Temple's bound with a proved gap for a 12-site piece of the triangular lattice in the Hubbard model

The sites, with one orbital each, lie on a triangular grid:

   1
 2   3   4   5   6
       7   8       9
        10  11  12

The 18 nearest-neighbour bonds are 1–2–3–4–5–6, 7–8, 10–11–12, 1–3, 3–7, 4–7, 4–8, 5–8, 6–9, 7–10, 8–10, 8–11 and 9–12. The Hamiltonian is H = −t Σ hᵢⱼ + Σ εᵢnᵢ + U Σ nᵢ↑nᵢ↓, where hᵢⱼ = Σσ (c†ᵢσ cⱼσ + h.c.) hops along a bond. Here t = 1 and U = 3, so energies are in units of t. The site energy εᵢ is 3 on site 3, and 0 elsewhere.

With five electrons and total spin 1/2, this finite lattice model has 8,580 multiplets, with energies E₀ ≤ E₁ ≤ …. We bound E₀ from both sides, using only products of the Hamiltonian with vectors.

Bounds are rounded outwards: lower ones (including Temple's ρ) down, and upper ones (the mean energies) up. Differences and percentages come from the printed numbers.

Temple's inequality says that a state with mean energy m and variance σ² gives E₀ ≥ m − σ²/(ρ − m), provided that m < ρ ≤ E₁. It follows from ⟨(H − E₀)(H − ρ)⟩ ≥ 0. A Ritz value for E₁ is an upper bound, so it can't serve as ρ. But the repulsion is positive, so no level Eⱼ falls as U grows, and at U = 0 all are known. The one-electron levels are −3.4157, −1.6937, −1.4919, −1.3336, −0.2055, −0.0197, 1, 1.2028, 1.3852, 1.5493, 2.1415 and 3.8814. Listing their occupations from the lowest up, the free doublets begin:

level | occupations | energy
E₀ | 221 | −11.7107
E₁ | 2201 | −11.5524
E₂ | 212 | −11.5089
E₃–E₄ | 2111 | −11.3506
E₅ | 2102 | −11.1923
E₆ | 2021 | −11.1488
E₇ | 2012 | −10.9905
E₈ | 22001 | −10.4243

The free E₁ gives ρ = −11.553, but at U = 3 the best trial state has m = −10.751980, which is above it. So start from E₈ ≥ −10.425 and raise U in steps, with the start and the steps planned from the numerical low spectrum up to the final U. Eⱼ ≥ x means that at most j levels lie below x, so finding i of them in a window under x leaves at most j − i below the window, there and at all larger U. Residuals verify each value to 10⁻⁴ (0.2 s in all, without the planning).

U | known | eigenvalues found below that | conclusion
1.1 | E₈ ≥ −10.425 | −10.4357 | E₇ ≥ −10.436
1.4 | E₇ ≥ −10.436 | −10.4590, −10.5223 | E₅ ≥ −10.523
1.65 | E₅ ≥ −10.523 | −10.5321, −10.5701 | E₃ ≥ −10.571
2.5 | E₃ ≥ −10.571 | −10.5755 | E₂ ≥ −10.576
3 | E₂ ≥ −10.576 | −10.5872 | E₁ ≥ −10.588

So ρ = −10.588 is valid at U = 3, whereas such a chain from E₆ or E₇ is estimated to end near −11.25 or −11.18. The trial states are Lanczos vectors grown from the free ground doublet, which has Σ⟨nᵢ↑nᵢ↓⟩ = 2×0.0257 + 0.0080 + 0.0550 + 0.0224 + 0.0347 + 0.0541 + 0.0830 + 0.0705 + 0.0368 + 0.0525 + 0.0494 = 0.5178, and so m ≈ −11.7107 + 3×0.5178. The tridiagonal matrix begins with −10.16, −2.23, −0.73, 0.37, 1.44 on its diagonal and 1.81, 3.36, 5.98, 6.41 beside it. Lehmann's bound is Temple's for the vector of the same Krylov space that makes it highest. Widths are shares of the 0.595 that m gains in all.

Lanczos steps | m ≥ E₀ | σ² | ρ − m | Temple | width | Lehmann | width
0 | −10.157 | 3.26 | −0.431 | no bound | – | no bound | –
1 | −10.549 | 0.508 | −0.039 | no bound | – | no bound | –
2 | −10.6082 | 0.241 | 0.0202 | −22.6 | 2015% | −20.4 | 1646%
3 | −10.6428 | 0.203 | 0.0548 | −14.4 | 631% | −12.65 | 337%
4 | −10.6747 | 0.1936 | 0.0867 | −12.91 | 376% | −11.57 | 150%
6 | −10.7123 | 0.0805 | 0.1243 | −11.36 | 109% | −10.95 | 40%
8 | −10.727 | 0.0301 | 0.139 | −10.95 | 37% | −10.806 | 13%
10 | −10.734 | 0.0178 | 0.146 | −10.86 | 21% | −10.768 | 5.7%
12 | −10.738 | 0.0163 | 0.150 | −10.85 | 19% | −10.757 | 3.2%
15 | −10.7467 | 0.0162 | 0.1587 | −10.85 | 17% | −10.7533 | 1.1%
20 | −10.7512 | 0.00232 | 0.1632 | −10.766 | 2.5% | −10.7523 | 0.18%
25 | −10.75183 | 0.000223 | 0.16383 | −10.7532 | 0.23% | −10.75203 | 0.034%
30 | −10.751957 | 0.000087 | 0.163957 | −10.75249 | 0.090% | −10.751988 | 0.0052%
40 | −10.751980 | 0.00000045 | 0.163980 | −10.751983 | 0.00050% | −10.751981 | 0.00017%

Taking E₀ ≈ −10.751980, after 12 steps the upper bound is off by 0.014 and Temple's by 0.098. The inequality allows the admixed states to sit at ρ, 0.164 above E₀, while their typical excitation energy σ²/(m − E₀) is 0.0163/0.014 ≈ 1.2. Temple's last bound is −10.751983, and Lehmann's best gives −10.751981 ≤ E₀ ≤ −10.751980. This doublet is nondegenerate, with the next at least 0.163980 higher.